Inner projections for two particles on a 4-sphere, with Lorentzian repulsion

Two spin-½ fermions on the surface of a 4-sphere in ℝ⁵ have H = −½(∇₁² + ∇₂²) + V, with V = 10/(1 + r²) along the chord r, for unit radius. E is the second level of symmetry ³D°, whose states are functions of r times (x₁y₂ − x₂y₁)(z₁ + z₂) + (x₁z₂ − x₂z₁)(y₁ + y₂).

Bounds are rounded outwards (lower ones down, upper ones up). Gaps come from the printed numbers.

Write the state as f(r) times the free state with orbital momenta 1 and 2. On f, H = 7 + K + V, and means ⟨…⟩ have the weight r⁵(4 − r²)³ on [0, 2]. Here Krᵏ = ¼k(k + 12) rᵏ − k(k + 4) rᵏ⁻², so Kr² = −12 + 7r² and Kr³ = −21r + (45/4)r³. Its levels are 0, 7, 16, 27, … ⟨Krᵏ⟩ = 0 and ⟨r⟩ = 1280/1001 give ⟨r²⟩ = 12/7, ⟨r³⟩ = 1024/429, ⟨r⁴⟩ = 24/7, ⟨r⁵⟩ = 12288/2431, ⟨r⁶⟩ = 160/21, ⟨r⁷⟩ = 49152/4199 and ⟨r⁸⟩ = 128/7.

Schwarz's inequality gives V ≥ |g⟩⟨g|/⟨g²/V⟩ for any g. Choosing g = (K − ε)f makes this weaker repulsion solvable: it lifts as many of K's levels above ε as the quadratic form G = ⟨fg⟩ + ⟨g²/V⟩ has negative directions. Try f = 1 − (7/12)r², with Kf = 7 − (49/12)r² and 1/V = (1 + r²)/10:
⟨f²⟩ = ⟨1 − (7/6)r² + (49/144)r⁴⟩ = 1 − 2 + 7/6 = 1/6
⟨(1 + r²)f²⟩ = ⟨1 − (1/6)r² − (119/144)r⁴ + (49/144)r⁶⟩ = 1 − 2/7 − 17/6 + 70/27 = 179/378.
So G = (179/3780)(ε − 7)² − (1/6)(ε − 7), negative from 7.000 to 10.520. Hence E − 7 ≥ 10.519.

At ε = 11.123, one of two levels must be lifted:
f = 1 + 0.175r² − 0.51r³
g = −13.223 + 10.71r − 0.721525r² − 0.06477r³
⟨fg⟩ ≈ ⟨−13.223 + 10.71r − 3.03555r² + 8.55321r³ − 5.5883669r⁴ + 0.356643r⁵ + 0.0330327r⁶⟩ ≈ −1.42135
⟨g²/V⟩ ≈ ⟨17.484773 − 28.323666r + 30.863328r² − 29.697882r³ + 13.291878r⁴ − 1.3648692r⁵ − 0.086257992r⁶ + 0.0093466349r⁷ + 0.00041951529r⁸⟩ ≈ 1.42102.
G ≈ −0.00033 < 0, so E − 7 ≥ 11.123. Bazley's projection on 2, 3, 4, 8 and 16 of K's eigenfunctions gives 10.893, 11.112, 11.12339, 11.12437983 and 11.124380000.

Building f from the first n of 1, r², r³, …, with Rayleigh–Ritz in the same, encloses E − 7. Gaps are relative to V's shift of this level, about 4.12.
n | lower | upper | gap | time
3 | 11.12395 | 11.12449 | 0.013% | 10 ms
4 | 11.12417 | 11.12442 | 0.0061% | 20 ms
6 | 11.1243785 | 11.1243802 | 4.1×10⁻⁵% | 20 ms
8 | 11.1243799935 | 11.1243800012 | 1.9×10⁻⁷% | 40 ms
So, with Bazley's lower bound, 18.124380000 ≤ E ≤ 18.1243800012.